Sharing out the kinetic energy in H₆⁵⁺ as a piece of the body-centred cubic lattice

Nuclei 1–6, each of charge 1, are fixed at (0,0,1), (1,1,0), (1,3,0), (1,3,2), (2,2,1) and (3,3,2), in units of 1/√3. An electron in ℝ³, at distances r₁, …, r₆ from them, has H = −½Δ − 1/r₁ − … − 1/r₆ in atomic units. How well do fragments of fewer than 6 nuclei bound its ground energy E from below?

Bounds are rounded outwards (lower ones down, upper ones up). Gaps, and the percentages of them closed, come from the printed bounds.

The point group is C₁, and no two sites are equivalent. The distances are
site | to 1 | to 2 | to 3 | to 4 | to 5 | to 6
1 | 0 | 1 | 1.91 | 1.91 | 1.63 | 2.52
2 | 1 | 0 | 1.15 | 1.63 | 1 | 2
3 | 1.91 | 1.15 | 0 | 1.15 | 1 | 1.63
4 | 1.91 | 1.63 | 1.15 | 0 | 1 | 1.15
5 | 1.63 | 1 | 1 | 1 | 0 | 1
6 | 2.52 | 2 | 1.63 | 1.15 | 1 | 0

If H is an average of Hamiltonians with charges on fewer sites, E is at least the average of their ground energies, since H's ground state is a trial state for each of these fragments. Single atoms do best with charge 6 each and the weights 1/6, 1/6, 1/6, 1/6, 1/6 and 1/6, which gives E ≥ −18. For more sites, a search with linear programs picks weights, and charges in steps of 0.5. Beyond pairs it skips some sets of sites, favouring the most spread out. Pairs are certified in spheroidal coordinates, larger fragments by Birman–Schwinger.

With nearest-neighbour pairs:
−½Δ − 4/r₁ − 4/r₂ (sites 1 apart) ≥ −12.738, weight 1/4
−½Δ − 4/r₃ − 1.5/r₅ (sites 1 apart) ≥ −9.525, weight 1/4
−½Δ − 4/r₄ − 1.5/r₅ (sites 1 apart) ≥ −9.525, weight 1/4
−½Δ − 1/r₅ − 4/r₆ (sites 1 apart) ≥ −9.010, weight 1/4
The charges add up: (1/4)(4) = 1 on {1}; (1/4)(4) = 1 on {2}; (1/4)(4) = 1 on {3}; (1/4)(4) = 1 on {4}; (1/4)(1.5) + (1/4)(1.5) + (1/4)(1) = 1 on {5}; (1/4)(4) = 1 on {6}. So E ≥ −(1/4)(12.738) − (1/4)(9.525) − (1/4)(9.525) − (1/4)(9.010) ≥ −10.200.

With all pairs:
−½Δ − 3/r₁ − 3/r₅ (sites 1.63 apart) ≥ −6.573, weight 1/3
−½Δ − 3/r₂ − 3/r₄ (sites 1.63 apart) ≥ −6.573, weight 1/3
−½Δ − 3/r₃ − 3/r₆ (sites 1.63 apart) ≥ −6.573, weight 1/3
The charges add up: (1/3)(3) = 1 on {1}; (1/3)(3) = 1 on {2}; (1/3)(3) = 1 on {3}; (1/3)(3) = 1 on {4}; (1/3)(3) = 1 on {5}; (1/3)(3) = 1 on {6}. So E ≥ −(1/3)(6.573) − (1/3)(6.573) − (1/3)(6.573) ≥ −6.573.

With triples:
−½Δ − 2/r₁ − 2/r₃ − 2/r₄ (sites 1.91, 1.91, 1.15 apart) ≥ −5.243, weight 1/36
−½Δ − 2/r₁ − 2/r₃ − 2/r₅ (sites 1.91, 1.63, 1 apart) ≥ −5.622, weight 1/4
−½Δ − 1/r₁ − 1.5/r₄ − 1.5/r₅ (sites 1.91, 1.63, 1 apart) ≥ −3.409, weight 1/9
−½Δ − 2/r₁ − 2/r₄ − 2/r₅ ≥ −5.622, weight 1/6
−½Δ − 2/r₂ − 2/r₃ − 2.5/r₆ (sites 1.15, 2, 1.63 apart) ≥ −5.766, weight 2/9
−½Δ − 2.5/r₂ − 2/r₄ − 2/r₆ (sites 1.63, 2, 1.15 apart) ≥ −5.766, weight 2/9
The charges add up: (1/36)(2) + (1/4)(2) + (1/9)(1) + (1/6)(2) = 1 on {1}; (2/9)(2) + (2/9)(2.5) = 1 on {2}; (1/36)(2) + (1/4)(2) + (2/9)(2) = 1 on {3}; (1/36)(2) + (1/9)(1.5) + (1/6)(2) + (2/9)(2) = 1 on {4}; (1/4)(2) + (1/9)(1.5) + (1/6)(2) = 1 on {5}; (2/9)(2.5) + (2/9)(2) = 1 on {6}. So E ≥ −(1/36)(5.243) − (1/4)(5.622) − (1/9)(3.409) − (1/6)(5.622) − (2/9)(5.766) − (2/9)(5.766) ≥ −5.430.

With quadruples:
−½Δ − 2/r₁ − 1.5/r₃ − 2/r₅ − 0.5/r₆ (sites 1.91, 1.63, 2.52, 1, 1.63, 1 apart) ≥ −5.344, weight 1/3
−½Δ − 2/r₁ − 1.5/r₄ − 2/r₅ − 0.5/r₆ (sites 1.91, 1.63, 2.52, 1, 1.15, 1 apart) ≥ −5.390, weight 1/6
−½Δ − 2/r₂ − 1/r₃ − 1.5/r₄ − 1.5/r₆ (sites 1.15, 1.63, 2, 1.15, 1.63, 1.15 apart) ≥ −5.008, weight 1/2
The charges add up: (1/3)(2) + (1/6)(2) = 1 on {1}; (1/2)(2) = 1 on {2}; (1/3)(1.5) + (1/2)(1) = 1 on {3}; (1/6)(1.5) + (1/2)(1.5) = 1 on {4}; (1/3)(2) + (1/6)(2) = 1 on {5}; (1/3)(0.5) + (1/6)(0.5) + (1/2)(1.5) = 1 on {6}. So E ≥ −(1/3)(5.344) − (1/6)(5.390) − (1/2)(5.008) ≥ −5.184.

All 6 nuclei together, with 8 Sturmian shells each, give −4.8713 ≤ E ≤ −4.8619 in 2.3 s. Gaps are measured from −4.8619.
fragments | site sets tried | lower | gap/(−E) | previous gap closed | added time
atoms | 6 | −18 | 270% | – | –
nearest-neighbour pairs | 5 | −10.200 | 110% | 59% | 0.5 s
all pairs | 15 | −6.573 | 35% | 68% | 0.5 s
triples | 9 | −5.430 | 12% | 67% | 15 s
quadruples | 7 | −5.184 | 6.6% | 43% | 26 s

By weight, the chosen pairs are 1.63 apart, against 1.45 over all 15 pairs. Searching again without one pair takes −6.573 to −6.833 for {1,5}, −6.780 for {2,4} and −6.780 for {3,6}. The pair bound lets each fragment choose its own state, with these uncertified moments:
state | ⟨−½Δ⟩ | ⟨1/r⟩ at 1 | ⟨1/r⟩ at 2 | ⟨1/r⟩ at 3 | ⟨1/r⟩ at 4 | ⟨1/r⟩ at 5 | ⟨1/r⟩ at 6
{1,5}, charges 3, 3 | 3.96 | 1.76 | – | – | – | 1.76 | –
{2,4}, charges 3, 3 | 3.96 | – | 1.76 | – | 1.76 | – | –
{3,6}, charges 3, 3 | 3.96 | – | – | 1.76 | – | – | 1.76
all 6 | 1.4 | 0.676 | 1.06 | 1.13 | 1.10 | 1.46 | 0.861
On average they pay 3.96 of kinetic energy for 10.5 of attraction, where the real state pays 1.4 for 6.3.

The nuclei repel by at least 11.37, so the −10.200 from nearest-neighbour pairs, unlike the atoms' bound, puts this geometry above −0.5, the energy of hydrogen and 5 distant bare nuclei.